Testing nine moments of two boson modes

The a are boson annihilation operators. Does any state have these means?
  (a) ⟨a₁†a₁⟩ = 0.36, ⟨a₂†a₁⟩ = 0.16, ⟨a₂†a₂⟩ = 1.04, ⟨a₂†a₂²⟩ = −0.48, ⟨a₁†a₁a₂⟩ = 0.08, ⟨a₂†a₁a₂⟩ = 0.12, ⟨a₂†²a₂²⟩ = 0.64, ⟨a₂†a₁a₂²⟩ = 0, ⟨a₁†a₂†a₁a₂⟩ = 0.04
  (b) ⟨a₁†a₁⟩ = 0.4, ⟨a₂†a₁⟩ = 0.44, ⟨a₂†a₂⟩ = 0.56, ⟨a₂†a₂²⟩ = 0.24, ⟨a₁†a₁a₂⟩ = 0.12, ⟨a₂†a₁a₂⟩ = 0.12, ⟨a₂†²a₂²⟩ = 0.16, ⟨a₂†a₁a₂²⟩ = 0, ⟨a₁†a₂†a₁a₂⟩ = 0.04
  (c) ⟨a₁†a₁⟩ = 0.05, ⟨a₂†a₁⟩ = −0.05, ⟨a₂†a₂⟩ = 0.05, ⟨a₂†a₂²⟩ = 0, ⟨a₁†a₁a₂⟩ = 0.1, ⟨a₂†a₁a₂⟩ = 0, ⟨a₂†²a₂²⟩ = 0.2, ⟨a₂†a₁a₂²⟩ = 0.2, ⟨a₁†a₂†a₁a₂⟩ = 0.2
  (d) ⟨a₁†a₁⟩ = 0.84, ⟨a₂†a₁⟩ = 0.64, ⟨a₂†a₂⟩ = 0.8, ⟨a₂†a₂²⟩ = 0, ⟨a₁†a₁a₂⟩ = 0.08, ⟨a₂†a₁a₂⟩ = 0, ⟨a₂†²a₂²⟩ = 0.64, ⟨a₂†a₁a₂²⟩ = 0, ⟨a₁†a₂†a₁a₂⟩ = 0.16

(a) For A = x₁·a₁ + x₂·a₂ + x₃·a₁a₂ + x₄·a₂†a₂ with real x, every state has ⟨A†A⟩ = xᵀMx ≥ 0. Here Mᵢⱼ is the real part of ⟨Oᵢ†Oⱼ⟩, for the operators O in A. The given means are real, so the adjoint of each operator has the same mean:
  M₁₁ = ⟨a₁†a₁⟩; M₁₂ = ⟨a₂†a₁⟩; M₁₃ = ⟨a₁†a₁a₂⟩; M₁₄ = ⟨a₂†a₁a₂⟩
  M₂₂ = ⟨a₂†a₂⟩; M₂₃ = ⟨a₂†a₁a₂⟩; M₂₄ = ⟨a₂†a₂²⟩
  M₃₃ = ⟨a₁†a₂†a₁a₂⟩; M₃₄ = ⟨a₂†a₁a₂²⟩
  M₄₄ = ⟨a₂†a₂⟩ + ⟨a₂†²a₂²⟩
With the given numbers, M = [[0.36, 0.16, 0.08, 0.12], [0.16, 1.04, 0.12, −0.48], [0.08, 0.12, 0.04, 0], [0.12, −0.48, 0, 1.68]]. No principal 2 × 2 minor is negative. Completing squares,
  25xᵀMx = (2x₁ + 3x₂ + x₃)² + (1/5)(5x₁ − 2x₂ + 3x₄)² + (9/5)(3x₂ − 2x₄)² + 33x₄².

No square has a negative coefficient, which proves nothing by itself. But the means are those of (−1 + 2a₁† + 3a₂† + a₁†a₂† + a₁†² − 2a₂†²)|0⟩, of squared norm 25.

(b) With the given numbers, M = [[0.4, 0.44, 0.12, 0.12], [0.44, 0.56, 0.12, 0.24], [0.12, 0.12, 0.04, 0], [0.12, 0.24, 0, 0.72]]. Completing squares,
  25xᵀMx = (3x₁ + 3x₂ + x₃)² + (x₁ + 2x₂ + 3x₄)² + x₂² + 9x₄².

The means pass, and are those of (2 + 3a₁† + 3a₂† + a₁†a₂† + a₂†²)|0⟩, of squared norm 25.

(c) With the given numbers, M = [[0.05, −0.05, 0.1, 0], [−0.05, 0.05, 0, 0], [0.1, 0, 0.2, 0.2], [0, 0, 0.2, 0.25]]. Completing squares,
  20xᵀMx = (−x₁ + x₂)² + (1/5)(4x₃ + 5x₄)² + (1/5)(5x₁ + 2x₃)² − 5x₁².

The squared forms are independent, so a negative coefficient makes xᵀMx negative for some x, and no state has these means. For example, A = a₁ − a₁a₂ + a₂†a₂ demands ⟨a₁†a₁⟩ + ⟨a₂†a₂⟩ + 2⟨a₂†a₁a₂⟩ − 2⟨a₁†a₁a₂⟩ − 2⟨a₂†a₁a₂²⟩ + ⟨a₁†a₂†a₁a₂⟩ + ⟨a₂†²a₂²⟩ ≥ 0, but 0.05 + 0.05 − 2·0.1 − 2·0.2 + 0.2 + 0.2 = −0.1.

(d) With the given numbers, M = [[0.84, 0.64, 0.08, 0], [0.64, 0.8, 0, 0], [0.08, 0, 0.16, 0], [0, 0, 0, 1.44]]. Completing squares,
  25xᵀMx = 36x₄² + (x₁ + 2x₃)² + (4/5)(5x₁ + 4x₂)² + (36/5)x₂².

The means pass, and are those of (−2 − a₁† − 2a₁†a₂† − 2a₁†² − 2a₂†²)|0⟩, of squared norm 25.